Lower bounds from smaller clusters, for charges (−4, +3, +3, −2) of masses (10, 1.5, 1.5, 1) in a plane

Four point charges move in a continuous plane, with H = Σ pᵢ²/2mᵢ + Σᵢ<ⱼ qᵢqⱼ/rᵢⱼ and ħ = 1. Particles 1 to 4 have charges −4, +3, +3, −2 and masses 10, 1.5, 1.5, 1. E is the bottom of the spectrum, at zero total momentum, with identical particles symmetric in space. Labels such as 12 name groups of particles. Bound E by splitting H.

Bounds are rounded outwards (lower ones down, upper ones up), with each ν in the sums over pairs rounded down. Gaps, and percentages of them, come from the printed numbers.

If H is split into pieces, E is at least the sum of their ground energies. An attraction −g/r with kinetic energy νk²/2, where the momentum k is conjugate to the separation, has the ground energy −2g²/ν. An isolated pair has ν = 1/mᵢ + 1/mⱼ:
attracting pairs | g | ν | energy alone
12, 13 | 12 | 23/30 | −375.7
24, 34 | 6 | 5/3 | −43.2

Drop the repulsions (14, 23) and divide each particle's kinetic energy equally among its attractions. Rounded down, the pairs get ν₁₂ = ν₁₃ = 0.3833; ν₂₄ = ν₃₄ = 5/6, so E ≥ −2[2 × 144/0.3833 + 2 × 36/(5/6)] ≥ −1675.6. Better, particle 1 gives 0.5 to 12 and 0.5 to 13; 2 gives all to 12; 3 gives all to 13; 4 gives 0.5 to 24 and 0.5 to 34. Then ν₁₂ = ν₁₃ = 0.7166; ν₂₄ = ν₃₄ = 0.5, and E ≥ −2[2 × 144/0.7166 + 2 × 36/0.5] ≥ −1091.8.

At zero total momentum p₁ can be eliminated, and any combination Σcₙpₙ with cⱼ − cᵢ = 1 (and c₁ = 0) is conjugate to the separation of i and j. A semidefinite program picks
k₁₂ = p₂ + 0.075p₃ + 0.238p₄, ν₁₂ = 0.736
k₁₃ = 0.075p₂ + p₃ + 0.238p₄, ν₁₃ = 0.736
k₂₄ = −0.181p₂ + 0.038p₃ + 0.819p₄, ν₂₄ = 0.756
k₃₄ = 0.038p₂ − 0.181p₃ + 0.819p₄, ν₃₄ = 0.756
To three decimals, Σνk² is 0.766p₂² + 0.766p₃² + 1.098p₄² + 0.2p₂·p₃ + 0.2p₂·p₄ + 0.2p₃·p₄, and twice the kinetic energy is 0.767p₂² + 0.767p₃² + 1.1p₄² + 0.2p₂·p₃ + 0.2p₂·p₄ + 0.2p₃·p₄. Unrounded, the latter minus the former is positive semidefinite. So E ≥ −2[2 × 144/0.736 + 2 × 36/0.756] ≥ −973.1.

A triple can also keep part of a repulsion. Each takes a positive part of the kinetic form, which fixes its three ν (rounded here, with their shares of the isolated values; the rest of each is spent in triples that lack that pair). Its energy is at least inf (hφ)/φ for its Hamiltonian h and any φ > 0 (Barta). Here log φ is a polynomial of 255 terms in compactified distances, and Bernstein expansions verify the infimum. With optimized shares:
123: potential −9.84/r₁₂ − 9.84/r₁₃ + 9/r₂₃, with ν₁₂ = 0.5979 (78%), ν₁₃ = 0.5979 (78%), ν₂₃ = 0.9537 (72%). Its pair 12 alone would have −323.9, and the triple is above −379.62.
124 (and likewise 134): potential −2.16/r₁₂ − 6/r₂₄ + 4/r₁₄, with ν₁₂ = 0.1677 (22%), ν₂₄ = 0.9674 (58%), ν₁₄ = 0.4673 (42%). Its pair 24 alone would have −74.43, and the triple is above −75.70.
No attraction goes to 234. So E ≥ −379.62 − 2 × 75.70 ≥ −531.1.

From above, 200 correlated Gaussians give E ≤ −508.2, in ball arithmetic. Relative to that energy:
pieces | E ≥ | gap | seconds
pairs, equal shares | −1675.6 | 230% | –
pairs, tuned shares | −1091.8 | 115% | –
pairs, mixed momenta | −973.1 | 91% | 0.02
triples | −531.1 | 4.5% | 72
Thus −531.1 ≤ E ≤ −508.2, from the row for triples. Triples close 95% of the gap that pairs leave.

The rest is uncertified. The triples' own trial energies add up to −525.9, so up to about 23% of their gap comes from bounding them, and the rest from the splitting. With the repulsions dropped, the best triples would give about −952. In the Gaussian state the repulsion is 85.6 (14) and 208 (23), or 63% of the pairs' gap of 464.9. Each triple's mean in that state exceeds its bound. The last column is the loss, relative to |E|, of the best splitting without that triple and its copies.
triple | mean | excess, over all copies | loss without it
123 | −373.38 | 6.24 | 47%
124 (×2) | −67.42 | 16.56 | 27%

The relaxations' optimal ⟨1/r⟩, beside the Gaussian state's:
pairs | coupling | pairs' optimum | triples' optimum | Gaussians
12, 13 | −12 | 65.2 | 48 | 48.7
14 | +8 | dropped | 12 | 10.7
23 | +9 | dropped | 21 | 23.1
24, 34 | −6 | 31.7 | 16 | 11.8